Bound states of a waveguide dead end with one lead

· · A · ·
· · B C ·
D · E F G
H I J · ↓
K · · · ·

The lettered columns are 3, 2, 3, 3 and 2 wide, and the rows, from the top, 3, 3, 1, 3 and 3 high. The arrow continues its row or column to infinity. With hard walls, bound the eigenvalues λₙ of −∇² below the continuum.

Bounds are rounded outwards (lower ones down, upper ones up). Gaps and binding energies come from the printed numbers.

The lead is 2 wide, so the continuum's edge is π²/4 = 2.467401. Hersch's method gives each shared border its own number p, and adds p∫ψ² over that border to the energy on one side and −p∫ψ² on the other, which changes nothing in total. Each piece then separates into intervals with these Robin coefficients at their ends (∞ at walls), and λ₁ is at least the lowest piece's level. The table gives each interval's two coefficients and its ground state, with rounded constants and coordinates measured within the piece, and adds up the exact levels, each rounded down.

piece | x ends: ground state | y ends: ground state | level ≥
A | (∞, ∞): sin(πx/3) | (−0.7, ∞): sinh(0.676(3−y)) | 1.096 − 0.458 = 0.638
B | (∞, 0.27): sin(0.654x) | (0.16, 0.7): sin(0.448(3−y) + 0.57) | 0.427 + 0.200 = 0.627
C | (−0.27, ∞): sin(0.247(3−x)) | (0.62, ∞): sin(0.753(3−y)) | 0.060 + 0.567 = 0.627
D | (∞, ∞): sin(πx/3) | (−1.15, ∞): sinh(0.681(1−y)) | 1.096 − 0.464 = 0.632
E | (∞, 0.66): sin(0.762x) | (0.26, −0.16): cos(0.238y − 0.83) | 0.580 + 0.056 = 0.636
F | (−0.66, 1.98): sinh(0.646(3−x) + 0.34) | (∞, −0.62): sin(1.03y) | −0.418 + 1.057 = 0.639
G | (−1.98, ∞): sinh(1.98(2−x)) | (1.35, ∞): sin(2.13(1−y)) | −3.915 + 4.556 = 0.641
H | (∞, −0.06): sin(0.482x) | (0.7, 1.15): sin(0.634(3−y) + 0.50) | 0.232 + 0.401 = 0.633
I | (0.06, −0.61): cosh(0.681x + 0.088) | (∞, ∞): sin(πy/3) | −0.464 + 1.096 = 0.632
J | (0.61, ∞): sin(0.751(3−x)) | (∞, −0.26): sin(0.265y) | 0.563 + 0.070 = 0.633
K | (∞, ∞): sin(πx/3) | (∞, −0.7): sinh(0.676y) | 1.096 − 0.458 = 0.638

The lead at G, with p = −1.35, has π²/4 − 1.35² ≥ 0.644. So λ₁ ≥ 0.627.

Cutting off a lead 1.5 widths down with a Robin wall of coefficient κ leaves a tail that costs at least its threshold minus κ². So λₙ is at least the smaller of that and the cut region's n-th level, which finite elements bound by Lehmann–Goerisch. The same functions, with tails that decay at the rate κ, give upper bounds. Binding is the edge minus the upper bound.

n | κ | lower | upper | binding/edge | gap/binding
1 | 1.328 | 0.702161 | 0.702170 | 71.5% | 0.00051%
2 | 1.24 | 0.928455 | 0.928469 | 62.4% | 0.00091%
3 | 1.137 | 1.17269 | 1.17271 | 52.5% | 0.0015%
4 | 1.024 | 1.41776 | 1.41778 | 42.5% | 0.0019%
5 | 0.9096 | 1.63979 | 1.63983 | 33.5% | 0.0048%
6 | 0.8296 | 1.77890 | 1.77892 | 27.9% | 0.0029%
7 | 0.6109 | 2.09403 | 2.09405 | 15.1% | 0.0054%
8 | 0.2539 | 2.40287 | 2.40291 | 2.61% | 0.062%

Neumann cuts at the arrows' tails leave level 9 at or above 2.778, so exactly eight levels lie below the edge. The maps give the trial probabilities in percent (uncertified), with the sign of ψ, or ± where both signs matter.

n = 1, with under 1% in the lead:
 ·  ·  3  ·  ·
 ·  · 49 25  ·
<1  · 12  3 <1
<1  1  7  ·  ·
<1  ·  ·  ·  ·

n = 2, with under 1% in the lead:
  ·   ·  <1   ·   ·
  ·   ·  −2  −1   ·
 +2   ·  <1  <1  <1
+57 +21  +8   ·   ·
 +9   ·   ·   ·   ·

n = 3, with under 1% in the lead:
  ·   ·  −3   ·   ·
  ·   ·  ±6  −7   ·
 <1   ·  +8  <1  <1
−14  +7 +50   ·   ·
 −5   ·   ·   ·   ·

n = 4, with under 1% in the lead:
  ·   · +36   ·   ·
  ·   · +26 −32   ·
 <1   ·  ±1  −5  <1
 <1  <1  <1   ·   ·
 <1   ·   ·   ·   ·

n = 5, with under 1% in the lead:
  ·   ·  −7   ·   ·
  ·   · ±10 −11   ·
 <1   ·  +9  ±1  <1
 ±9 −17  ±5   ·   ·
+31   ·   ·   ·   ·

n = 6, with under 1% in the lead:
  ·   · +11   ·   ·
  ·   · ±11  +9   ·
 −2   ·  −4  ±1  <1
±18  ±2  +9   ·   ·
+33   ·   ·   ·   ·

n = 7, with under 1% in the lead:
  ·   · −21   ·   ·
  ·   · +13  ±4   ·
 −2   ·  −4  −1  <1
±16 +23 ±13   ·   ·
 +3   ·   ·   ·   ·

n = 8, with under 1% in the lead:
  ·   · +19   ·   ·
  ·   · ±19  ±8   ·
 −1   ·  +9  +3  <1
±11 +12 −18   ·   ·
 <1   ·   ·   ·   ·